Spectral gap of a quantum graph with twelve vertices and 13 wires

The wires are AB of length 1; AD, CF, FJ, HL of length 2; BC, EH of length 3; AC, BE, EI, FG, GH, GK of length 4. The Hamiltonian is −d²/dx², with ψ continuous and outgoing slopes that add up to zero at each vertex, so λ₁ = 0. Bound the gap λ₂. How far does it rise when two vertices are merged?

Bounds are rounded outwards (lower ones down, upper ones up). Percentages and ratios come from the printed bounds.

Cutting AD, EI, FJ, GK or HL disconnects the graph, so rearrangement compares it only with an interval of the same length 39 (Nicaise): λ₂ ≥ π²/1521 ≥ 0.00648.

From above, take ψ linear on each wire, with A = −8, B = −7, C = −6, D = −9, E = 1, F = −2, G = 7, H = 6, I = 1, J = −2, K = 11, L = 7.

wire | ℓ | ∫ψ′² | ∫ψ | ∫ψ²
AB | 1 | 1 | −15/2 | 169/3
AC | 4 | 1 | −28 | 592/3
AD | 2 | 1/2 | −17 | 434/3
BC | 3 | 1/3 | −39/2 | 127
BE | 4 | 16 | −12 | 172/3
CF | 2 | 8 | −8 | 104/3
EH | 3 | 25/3 | 21/2 | 43
EI | 4 | 0 | 4 | 4
FG | 4 | 81/4 | 10 | 52
FJ | 2 | 0 | −4 | 8
GH | 4 | 1/4 | 26 | 508/3
GK | 4 | 4 | 36 | 988/3
HL | 2 | 1/2 | 13 | 254/3
all | 39 | 361/6 | 7/2 | 3923/3

With its mean removed, λ₂ ≤ (361/6)/(3923/3 − (7/2)²/39) = 9386/203947 ≤ 0.04603.

On all such functions, ∫ψ′² − 0.045∫ψ² has the diagonal (1.645, 1.463, 0.9483, 0.47, 0.6683, 1.13, 0.57, 0.9483, 0.19, 0.47, 0.19, 0.47) and the off-diagonals −1.0075 for ℓ = 1, −0.515 for ℓ = 2, −0.3558 for ℓ = 3 and −0.28 for ℓ = 4. Of its pivots 1.65, 0.846, 0.572, 0.050, −0.207, 5.57, 0.556, 0.818, 0.135, 0.214, 0.024, 0.021, one is negative, so these functions' gap exceeds 0.045. The rest of a general ψ vanishes at the vertices, adds its energy without a cross term, and costs at least π²/16. By Cauchy–Schwarz, 1/λ₂ ≤ 1/0.045 + 16/π², so λ₂ ≥ 0.04194. Dividing the wires into equal elements, the same two arguments give:

length | nodes | lower | upper | width/upper | time
1 | 38 | 0.04375 | 0.04396 | 0.48% | 2 ms
1/2 | 77 | 0.043781 | 0.043831 | 0.11% | 4 ms
1/4 | 155 | 0.043787 | 0.043801 | 0.032% | 10 ms
1/8 | 311 | 0.0437895 | 0.0437927 | 0.0073% | 80 ms

On a wire of length ℓ, a solution of energy k² is fixed by its end values, which allows an exact count. The number of levels below k² is Σ⌊kℓ/π⌋ plus the number of negative Gaussian pivots of the vertex matrix with diagonal Σ cot kℓ and off-diagonals −1/sin kℓ.

Here every kℓ is below π, so only the pivots count.

k | pivots, A to L | count
0.20926 | 7.86, 4.04, 2.72, 0.230, −1.26, 22.8, 2.63, 3.88, 0.624, 0.988, 0.081, 7.7×10⁻⁵ | 1
0.20927 | 7.86, 4.04, 2.72, 0.230, −1.26, 22.7, 2.63, 3.88, 0.624, 0.988, 0.081, −0.00072 | 2

The count alone gives 0.0437897 ≤ λ₂ ≤ 0.0437940, and its lower bound is 6.8 times the first one. The elements' best upper bound is sharper, so in all 0.0437897 ≤ λ₂ ≤ 0.0437927.

Merging is one constraint, so the new gap lies between λ₂ and λ₃. The same count gives λ₃ ≤ 0.04904, and is repeated for eight of the 66 pairs, starting where the trial ψ differs most.

merged | trial ψ at its vertices | new λ₂ ≥ | new λ₂ ≤ | change of midpoint
D with K | −9, 11 | 0.048674 | 0.048675 | +11%
A with H | −8, 6 | 0.047952 | 0.047953 | +9.5%
D with E | −9, 1 | 0.045781 | 0.045782 | +4.5%
J with L | −2, 7 | 0.045004 | 0.045005 | +2.8%
A with F | −8, −2 | 0.046680 | 0.046681 | +6.6%
H with I | 6, 1 | 0.044913 | 0.044914 | +2.6%
F with I | −2, 1 | 0.043818 | 0.043820 | +0.06%
E with I | 1, 1 | 0.043790 | 0.043791 | unresolved

Among these, the largest rise is 11%, for D with K.